How a Zeeman field on H polarizes the rest of AsH₂Cl

AsH₂Cl has the mirror plane yz, with z pointing from As to Cl and the AsH₂ bisector tilted by ω from −z towards +y. It has As–H = 1.54 Å, As–Cl = 2.22 Å, ∠HAsH = 91° and ω = 82°. Ĥ is the Coulomb Hamiltonian of 14 electrons (38 more are frozen) in 10 orbitals: 15a′² 16a′² 6a″² 17a′² 18a′² 7a″² 19a′² of Hartree–Fock (RHF) in cc-pVDZ, and the 3 virtual combinations closest to the STO-3G space. Its rounded integrals define a finite-basis problem, not the continuum one. Energies are in Eh, with totals counted from E(RHF) = −2694.849 Eh. The Fock levels are 15a′ −1.083 (87% on Cl), 16a′ −0.823 (63% on As), 6a″ −0.536 (44% on H), 17a′ −0.522 (56% on Cl), 18a′ −0.473 (80% on Cl), 7a″ −0.441 (82% on Cl), 19a′ −0.388 (57% on As), 20a′ 0.168 (69% on As), 8a″ 0.290 (56% on As) and 21a′ 0.394. Percentages are uncertified weights of orbitals on sets of like atoms and, below, of vectors in excitations i → a of the RHF determinant (only the largest are listed).

ψ is the lowest of 2528 ¹A′ states (in Cs), with energy E₀. Let O_b be the valence spin S_z on atom b, in Löwdin-orthogonalized projections of the valence STO-3G functions. Adding −εO_a to Ĥ, where a is one of the H atoms, changes ⟨O_b⟩ by εR_b to first order. Bound R_b, first when b is one of the H atoms, 2 bonds away. Bounds are rounded outwards. Widths are taken from the printed bounds; other table entries, intermediate steps and diagnostics use unrounded values.

As an exception, the self-response's ratio to the uncoupled one comes from the printed numbers. Its range is rounded outwards.

R_b = 2⟨f|K⁻¹|g⟩, where K = Ĥ − E₀, and f and g are O_aψ and O_bψ, both triplets. An untimed diagonalization, then verified, supplies ψ and the gap in K ⪰ Δ for each symmetry in which f has a part:
symmetry | states | lowest state | Δ | f consists of | ‖f‖ | ‖g‖ | ⟨f, g⟩
³A′ | 3444 | 93% 19a′ → 20a′ | 0.225 | 37% 6a″ → 8a″ and 21% 16a′ → 21a′ | 0.2775 | 0.2775 | 0.077
³A″ | 3486 | 90% 7a″ → 20a′ | 0.275 | 41% 6a″ → 21a′ and 18% 16a′ → 8a″ | 0.273 | 0.273 | −0.0745

For any x and y, with residuals r = f − Kx and s = g − Ky, J = ⟨f, y⟩ + ⟨x, s⟩ is off by ⟨r|K⁻¹|s⟩. As ‖2K⁻¹ − 1/Δ‖ ≤ 1/Δ, R_b lies in 2J + (⟨r, s⟩ ± ‖r‖‖s‖)/Δ, summed over symmetries (Barnsley–Robinson). With x = y = 0 this is (0.07702 ± 0.2775×0.2775)/0.225 + (−0.07453 ± 0.2730×0.2730)/0.275 ≈ [−0.55, 0.69]. Taking x = f/ω, with f's mean excitation energy ω = 0.419 and 0.436, and y likewise, gives 0.0255 + (0.008580 ± 0.09263×0.09263)/0.225 + (−0.004906 ± 0.07004×0.07004)/0.275 ≈ [−0.02, 0.11]. Later rows make J stationary in larger spaces: the span of O_cψ over all atoms c, or excitations of the determinant. Widths are relative to the uncertified R_b = 0.0311.
x and y | dimension | ms | 2J | centre shift | ± | R_b | relative width | R_a
x = y = 0 | 0 | 110 | 0 | 0.071 | 0.613 | [−0.55, 0.69] | 3990% | [0.00, 1.23]
x ∝ f, y ∝ g | 2 | 180 | 0.025 | 0.02 | 0.056 | [−0.02, 0.11] | 418% | [0.70, 0.83]
span of all O_cψ | 3 | 160 | 0.025 | 0.02 | 0.056 | [−0.02, 0.11] | 418% | [0.70, 0.83]
singles | 21 | 450 | 0.025 | 0.043 | 0.242 | [−0.18, 0.31] | 1580% | [0.66, 1.15]
up to doubles | 294 | 560 | 0.024 | 0.043 | 0.227 | [−0.17, 0.30] | 1510% | [0.67, 1.13]
up to triples | 1617 | 690 | 0.0309 | 0.0016 | 0.0089 | [0.023, 0.042] | 61% | [0.750, 0.768]
up to quadruples | 4200 | 1300 | 0.0309 | 0.0013 | 0.0052 | [0.026, 0.038] | 39% | [0.750, 0.762]
up to quintuples | 6342 | 2900 | 0.0310803 | 0.0000044 | 0.0000202 | [0.031064, 0.031105] | 0.13% | [0.752002, 0.752044]

The 3 vectors made from the correlated ψ give an interval 3.6 times narrower than the 294 excitations of the determinant.

For all atoms, beside the uncertified sum over uncoupled RHF orbitals:
b | bonds from H | ⟨f, g⟩ | uncoupled | x ∝ f, y ∝ g | span of all O_cψ | up to quintuples | first of all the trial spaces to fix the sign
H | 0 | 0.1516 | 0.279 | [0.70, 0.83] | [0.70, 0.83] | [0.752002, 0.752044] | x ∝ f, y ∝ g
As | 1 | −0.1535 | −0.271 | [−0.93, −0.70] | [−0.93, −0.70] | [−0.784599, −0.784536] | x ∝ f, y ∝ g
Cl | 2 | −0.0006 | −0.008 | [−0.07, 0.09] | [−0.07, 0.09] | [0.001441, 0.001478] | up to quintuples
H | 2 | 0.0025 | −6×10⁻⁵ | [−0.02, 0.11] | [−0.02, 0.11] | [0.031064, 0.031105] | up to triples

The signs provably alternate with the number of bonds. The uncoupled estimate has the wrong sign at Cl. By the best bounds on R_a, the self-response is 2.69 to 2.70 times the uncoupled one.